Pairing of 54 active spin-½ fermions in momentum shells of a periodic square: quasi-spin bounds

The model keeps seven levels at ε = 0, 1, 2, 4, 5, 8, 9 (in model units), with room for Ω = 1, 4, 4, 4, 8, 4, 4 time-reversed pairs. All 54 spin-½ fermions are paired (seniority 0). With p_j pairs in level j, and S₊ = Σ S_j₊ creating a pair in any state,
H = 2 p₂ + 4 p₃ + 8 p₄ + 10 p₅ + 16 p₆ + 18 p₇ − G S₊S₋, G = 0.5.
Bound the lowest energy E in this sector.

Bounds are rounded outwards (lower ones down, upper ones up), and the terms that go into them to the safe side. Gaps come from the printed numbers, unless stated otherwise.

The levels are quasi-spins 1/2, 2, 2, 2, 4, 2, 2, with S_j₊S_j₋ = p_j(Ω_j − p_j + 1). The Fermi sea p = (1, 4, 4, 4, 8, 4, 2) gives E ≤ 236 − 0.5·(1·1 + 4·1 + 4·1 + 4·1 + 8·1 + 4·1 + 2·3) = 220.5. The total quasi-spin is ≤ 29/2, so its Casimir gives S₊S₋ ≤ 27·3 = 81 and E ≥ 236 − 0.5·81 = 195.5. The state φ that attains 81 fills each level to 27/29, and has energy (27/29)·272 − 40.5 ≤ 212.75.

Schur complement. The state φ draws 27 of 29 places without replacement, so its energy variance is (27·2/28)·[3456/29 − (272/29)²] ≤ 60.174. Orthogonal to φ the quasi-spin is ≤ 27/2, so S₊S₋ ≤ 26·2 and H ≥ 236 − 0.5·52 = 210. With φ's energy rounded down, the lower root of (212.741 − E)(210 − E) = 60.174 gives E ≥ 203.49.

Two-level pieces. Write H as a sum of six pieces, each with one step of the spectrum and a share of G, so that E is at least the sum of their minima. With q pairs above level k, a piece is tridiagonal in q, for two quasi-spins that Perron–Frobenius makes maximal.
k | piece | quasi-spins | q | lowest ≥
1 | 2 q − 0.005 S₊S₋ | 1/2, 14 | 26 to 27 | 51.604
2 | 2 q − 0.005 S₊S₋ | 5/2, 12 | 22 to 24 | 43.642
3 | 4 q − 0.075 S₊S₋ | 9/2, 10 | 18 to 20 | 66.881
4 | 2 q − 0.06 S₊S₋ | 13/2, 8 | 14 to 16 | 24.108
5 | 6 q − 0.26 S₊S₋ | 21/2, 4 | 6 to 8 | 21.343
6 | 2 q − 0.095 S₊S₋ | 25/2, 2 | 2 to 4 | −0.795
Piece 1 has diagonal (51.605, 53.73) and off-diagonal −0.005·(√54). Shifted by −51.604, its pivots are 0.00100, 0.78 > 0.
Piece 2 has diagonal (43.645, 45.73, 47.835) and off-diagonal −0.005·(√230, √192). Shifted by −43.642, its pivots are 0.00300, 0.171, 4.2 > 0.
Piece 3 has diagonal (67.275, 71.95, 76.925) and off-diagonal −0.075·(√342, √320). Shifted by −66.881, its pivots are 0.394, 0.186, 0.39 > 0.
Summing all six, E ≥ 206.78.

Hole pairs as bosons. The full levels have Σ 2ε_jΩ_j = 272, and S₊S₋ = S₋S₊ + 25. Since Ω_j − p_j ≥ S_j₋S_j₊/Ω_j, Cauchy–Schwarz shows that each of the 2 missing pairs takes away at most z, for any z > 18 with G Σ Ω_j/(z − 2ε_j) ≤ 1. At z = 26.057 that sum is 0.5·(1/26.057 + 4/24.057 + 4/22.057 + 4/18.057 + 8/16.057 + 4/10.057 + 4/8.057) < 1, so E ≥ 272 − 12.5 − 2·26.057 ≥ 207.38.

Barta. No off-diagonal element of H is positive, so E is at least the least local energy Hψ/ψ of any ψ > 0. With the amplitude Π x_j^p_j on each placement of the 27 pairs, Hψ/ψ = Σ 2ε_j p_j − G[27 + (Σ p_j/x_j)(Σ (Ω_j − p_j) x_j)]. For x = 1, 0.923, 0.846, 0.693, 0.616, 0.386, 0.309, the five lowest of the 27 fillings p and the highest are
(1, 4, 4, 2, 8, 4, 4): 256 − 0.5·(27 + 49.2426·1.386) ≥ 208.374
(1, 4, 4, 4, 8, 2, 4): 240 − 0.5·(27 + 46.9472·0.772) ≥ 208.378
(0, 3, 4, 4, 8, 4, 4): 270 − 0.5·(27 + 50.0452·1.923) ≥ 208.381
(1, 2, 4, 4, 8, 4, 4): 268 − 0.5·(27 + 49.9617·1.846) ≥ 208.385
(1, 4, 4, 3, 7, 4, 4): 254 − 0.5·(27 + 49.0622·1.309) ≥ 208.388
(0, 4, 4, 4, 8, 4, 3): 254 − 0.5·(27 + 47.8923·1.309) ≥ 209.154
So E ≥ 208.374.

The projected BCS state (S₁₊ + 0.92 S₂₊ + 0.84 S₃₊ + 0.69 S₄₊ + 0.61 S₅₊ + 0.38 S₆₊ + 0.31 S₇₊)²⁷|0⟩/27! has a squared norm of about 5.13×10⁻¹⁰, the t²⁷ coefficient of (1 + t) (1 + 0.8464 t)⁴ (1 + 0.7056 t)⁴ (1 + 0.4761 t)⁴ (1 + 0.3721 t)⁸ (1 + 0.1444 t)⁴ (1 + 0.0961 t)⁴. It has ⟨p⟩ ≈ 0.981, 3.91, 3.89, 3.84, 7.60, 3.50, 3.28 and, from unrounded values, Σ 2ε_j⟨p_j⟩ ≤ 245.08564 and ⟨S₊S₋⟩ ≥ 73.08024, so E ≤ 245.08564 − 0.5·73.08024 ≤ 208.5456. Barta's least and greatest local energies Hψ/ψ for a converged ψ > 0 (27 components, 20 ms) give 208.5438 ≤ E ≤ 208.5439, with ⟨p⟩ ≈ 0.981, 3.91, 3.89, 3.84, 7.60, 3.50, 3.27. That upper bound is a gain of 11.9561 on the sea, of which this projected state misses 0.014%.

The column G = 0.5 gives the gap from each lower bound above to 208.5439, as a share of that gain. The other two use their own gains, and retuned, unrounded bounds.
method | G = 0.125 | G = 0.5 | G = 2 | time
Casimir | 983% | 109% | 19% | <1 ms
Schur | 963% | 42% | 0.45% | 1 ms
two-level pieces | 125% | 15% | 0.83% | 0.2 s
bosons | 61% | 9.7% | 4.8% | 0.2 s
Barta | 18% | 1.4% | 0.047% | 30 ms